A correlation in the repulsive lattice gas on the bilayer trellis lattice with two types of bond

The infinite bilayer trellis lattice has sites A, B, C and D in each cell (x,y). With a bare letter meaning cell 0, the bonds of type 1 are the translates of A–A(1,0), A–B, A–C, A–C(−1,0), B–B(1,0), B–D, B–D(−1,0), C–C(1,0), C–D and D–D(1,0); those of type 2 are the translates of A–C(0,−1) and B–D(0,−1). Each site holds n = 0 or 1 particles. The Boltzmann weight has a factor (1/2)^(nᵢnⱼ) for each bond of type 1, (2/3)^(nᵢnⱼ) for each bond of type 2 and 10^nᵢ for each site. Bound ⟨nᵢnⱼ⟩ on sites A and B, averaged over the lattice's symmetries, in any periodic Gibbs state.

Bounds are rounded outwards (lower ones down, upper ones up), and the gaps between them come from the printed numbers.

Averaging over lattice symmetries keeps a state Gibbs. In a Gibbs state any finite set of free sites has Boltzmann probabilities given its boundary (the Dobrushin–Lanford–Ruelle equations), but the boundary's distribution is unknown. So any quantity's average lies between its least and greatest conditional mean, and terms that average to zero by symmetry may be added to it first. The tables give these conditional means, with one boundary state for each distinct row of means, and in each ⟨X⟩ is the wanted average.

Let site 0 = A be free, with the boundary 1 = A(1,0), 2 = A(−1,0), 3 = B, 4 = C, 5 = C(−1,0), 6 = C(0,−1). Take X = n₀n₃, Y = (n₁ + n₂)/2, V = n₃ and W = (n₄ + n₅)/2. By symmetry ⟨Y⟩ = ⟨V⟩ and ⟨Y⟩ = ⟨W⟩.
boundary | odds 0:1 | X | Y | V | W | X + (5/12)(Y − V) − (2/11)(Y − W)
000000 | 1:10 | 0 | 0 | 0 | 0 | 0
000010 | 1:5 | 0 | 0 | 0 | 1/2 | 0.091
000110 | 2:5 | 0 | 0 | 0 | 1 | 0.182
001000 | 1:5 | 5/6 | 0 | 1 | 0 | 5/12
001001 | 3:10 | 10/13 | 0 | 1 | 0 | 0.353
001010 | 2:5 | 5/7 | 0 | 1 | 1/2 | 0.389
001011 | 3:5 | 5/8 | 0 | 1 | 1/2 | 0.299
001110 | 4:5 | 5/9 | 0 | 1 | 1 | 0.321
001111 | 6:5 | 5/11 | 0 | 1 | 1 | 0.220
010000 | 1:5 | 0 | 1/2 | 0 | 0 | 0.117
010010 | 2:5 | 0 | 1/2 | 0 | 1/2 | 0.208
010110 | 4:5 | 0 | 1/2 | 0 | 1 | 0.299
011000 | 2:5 | 5/7 | 1/2 | 1 | 0 | 0.415
011001 | 3:5 | 5/8 | 1/2 | 1 | 0 | 0.326
011010 | 4:5 | 5/9 | 1/2 | 1 | 1/2 | 0.347
011011 | 6:5 | 5/11 | 1/2 | 1 | 1/2 | 0.246
011110 | 8:5 | 5/13 | 1/2 | 1 | 1 | 0.267
011111 | 12:5 | 5/17 | 1/2 | 1 | 1 | 0.177
110000 | 2:5 | 0 | 1 | 0 | 0 | 0.235
110010 | 4:5 | 0 | 1 | 0 | 1/2 | 0.326
110110 | 8:5 | 0 | 1 | 0 | 1 | 5/12
111000 | 4:5 | 5/9 | 1 | 1 | 0 | 0.374
111001 | 6:5 | 5/11 | 1 | 1 | 0 | 0.273
111010 | 8:5 | 5/13 | 1 | 1 | 1/2 | 0.294
111011 | 12:5 | 5/17 | 1 | 1 | 1/2 | 0.203
111110 | 16:5 | 5/21 | 1 | 1 | 1 | 0.238
111111 | 24:5 | 5/29 | 1 | 1 | 1 | 0.172
X is least at 000000, 000010 and seven other rows, so ⟨X⟩ ≥ 0. X + (5/12)(Y − V) − (2/11)(Y − W) is greatest at 001000 and 110110, so ⟨X⟩ ≤ 5/12.

Using every such identity gives a linear program for the boundary states' probabilities. Each row below adds one set of free sites, which replaces any that it contains. Gaps are relative to |⟨nᵢnⱼ⟩|, which is 0.249 at the last row's midpoint.
region added | unknowns | ⟨nᵢnⱼ⟩ ≥ | ⟨nᵢnⱼ⟩ ≤ | gap | time
each single site | 40 | 0.157 | 0.355 | 80% | 0.01 s
C(−1,0), A | 136 | 0.157 | 0.335 | 71% | 0.02 s
A, A(1,0) | 408 | 0.208 | 0.295 | 35% | 0.1 s
A, B | 696 | 0.227 | 0.274 | 19% | 0.4 s
A, C, A(1,0) | 832 | 0.229 | 0.273 | 18% | 0.6 s
C(−1,0), D(−1,0), A, B | 1,616 | 0.235 | 0.263 | 11% | 4 s

In row 3, the range is [0.000, 0.745] from one region and its own symmetries alone, [0.137, 0.369] with identities between single sites and [0.205, 0.296] with those between pairs. With the weight (1/2)^(nᵢnⱼ) changed to w^(nᵢnⱼ), row 3 gives [0.025, 0.111] at w = 1/5, [0.082, 0.184] at w = 1/3, [0.388, 0.434] at w = 2/3 and [0.549, 0.571] at w = 4/5.